A donor in a parabolic wire

The confinement has ω_x = 0.4 and ω_y = 0.4. In effective atomic units and without spin, H = ½p² + 0.08x² + 0.08y² − 1/r. Enclose E, the lowest level with L_z = m = 2 and odd parity under z → −z, in the 3D continuum.

Bounds, including intermediate ones, are rounded outwards (lower ones down, upper ones up). Gaps and percentages come from the printed numbers.

Expanded, H = H₀ − 1/r with H₀ = ½p² + 0.08ρ², where ρ² = x² + y². Its transverse frequency is 0.4. Its spectrum in the sector starts at E₀ = 3·0.4 = 1.2.

Dropping the harmonic terms leaves the Coulomb level n = 4, so E ≥ −1/32. The tangent 0.08ρ² ≥ 0.7876 − 1.93875/ρ² turns |m| = 2 into 0.35 and n into 2.35, so E ≥ 0.6970. Giving 0.105p² to the attraction puts its level n = 4 at −0.03125/0.21. Then H₀ − 0.105p² starts at 1.2·√0.79 ≥ 1.0665. Together, E ≥ 0.9176. From above, the trial function r³ e^(−λr) with nℓ = 4f has ⟨H⟩ = 0.5λ² − 0.25λ + 1.2/λ², and λ = 1.3 gives E ≤ 1.2301.

To prove E ≥ ε, show that H − ε has no negative eigenvalue. For a share t of the kinetic energy, write H − ε = [t(p² + λ²)/2 − 1/r] + W. The bracket is diagonal in the Sturmians, which are Coulomb functions with the common exponent λ and ⟨1/r⟩ = 1. Its entries are tλn − 1, with n = radial nodes + ℓ + 1, so only the first few are negative. If W ≥ 0, then W ≥ WP(PWP)⁻¹PW for any projector P (Aronszajn), and with P on a few Sturmians that leaves a finite matrix. For one function φ, with w = ⟨s, Wφ⟩ on each Sturmian s, the determinant changes sign, so that one negative eigenvalue is lifted, if ⟨φ, Wφ⟩ + Σw²/(tλn − 1) < 0. Sturmians left out of a table have w = 0.

Take t = 0.142, λ = 1.5 and ε = 0.944. Then H₀ − 0.071p² starts at 1.2·√0.858 ≥ 1.1115. That is at least ε + tλ²/2 = 1.10375, so W ≥ 0. For the single Sturmian φ with nℓ = 4f,
  Wφ = [5.148/r − 2.069 + 0.08ρ²]φ.
The table has each operator's element between s and φ at λ = 1. By scaling, w is their sum with the weights −2.069/1.5 ≈ −1.37933 and 0.08/1.5³ ≈ 0.0237037, plus 5.148 for s = φ.
s (nℓ) | overlap | ρ² | w | tλn − 1 | w²/(tλn − 1)
4f | 4 | 60 | 1.053 | −0.148 | −7.492
5f | −√2 | −45√2 | 0.4422 | 0.065 | 3.008
6f | 0 | 30 | 0.7111 | 0.278 | 1.819
6h | 0 | −12√5 | −0.6360 | 0.278 | 1.455
7f | 0 | −√30 | −0.1298 | 0.491 | 0.03431
7h | 0 | 2√15 | 0.1836 | 0.491 | 0.06865
The last column and ⟨φ, Wφ⟩ = 1.053 add up to −0.054 < 0. That lifts the bracket's only negative entry, so E ≥ 0.944.

Now P takes all Sturmians with n ≤ N. The upper bound is Rayleigh–Ritz's in the same shells, with its own λ, and both are checked in interval arithmetic.
N | functions | λ | t | lower | upper | gap/binding | seconds, given λ
4 | 1 | 1.4 | 0.152 | 0.956 | 1.24 | 1.7 | 0.01
5 | 2 | 1.8 | 0.11 | 0.953 | 1.19 | 1.4 | 0.01
6 | 4 | 1.5 | 0.122 | 0.983 | 1.092 | 0.65 | 0.02
8 | 9 | 1.5 | 0.112 | 1.001 | 1.054 | 0.31 | 0.01
10 | 16 | 2 | 0.071 | 1.013 | 1.0410 | 0.17 | 0.01
13 | 30 | 1.5 | 0.1 | 1.0255 | 1.0348 | 0.055 | 0.01
17 | 56 | 2 | 0.065 | 1.0299 | 1.03190 | 0.012 | 0.01
23 | 110 | 2 | 0.064 | 1.03115 | 1.031326 | 0.0010 | 0.03
31 | 210 | 2 | 0.064 | 1.0312739 | 1.0312809 | 4.1e-5 | 0.07
43 | 420 | 2.5 | 0.045 | 1.031279395 | 1.031279463 | 4.0e-7 | 0.3
λ and t are only roughly tuned in each row, so a row can do worse than an earlier bound. The binding energy obeys 0.168720537 ≤ E₀ − E ≤ 0.168720605, and relative gaps use its lower end. The earlier lower bounds fall short of the best upper one by 630% (free atom), 198% (tangent), 67% (shared kinetic energy) and 52% (one-function projection).

Keeping only the lowest angular momenta, at N = 31 and the same λ, with t searched afresh:
max ℓ | its weight in ψ at N = 43 (uncertified) | lower | upper
3 | 0.5943 | 0.959 | 1.17
5 | 0.2622 | 0.992 | 1.078
7 | 0.0947 | 1.010 | 1.050
9 | 0.0323 | 1.020 | 1.0392
11 | 0.0109 | 1.0258 | 1.0347

The best Ritz function's moments (uncertified), with the first trial's in brackets, are ⟨1/r⟩ ≈ 0.239 (0.325), ⟨ρ²⟩ ≈ 7.19 (8.88) and ⟨z²⟩ ≈ 17.7 (4.44).

Varying a factor on the confining frequencies:
factor | E₀ | binding at least | at most
0.3 | 0.36 | 0.11619 | 0.11620
0.7 | 0.84 | 0.15167 | 0.15168
1 | 1.2 | 0.16872 | 0.16873
1.4 | 1.68 | 0.18584 | 0.18585

The sector's lowest level of H + gρ² is concave in g, and its slope is the mean ⟨ρ²⟩. So the chords between lower bounds at ±g and E ≤ 1.031279463 enclose that mean.
g | lower at g | lower at −g | mean ≥ | ≤
0.02 | 1.167349137 | 0.877525886 | 6.80 | 7.69
0.002 | 1.045575796 | 1.016809499 | 7.148 | 7.235
0.0002 | 1.032716738 | 1.029840318 | 7.1863 | 7.1958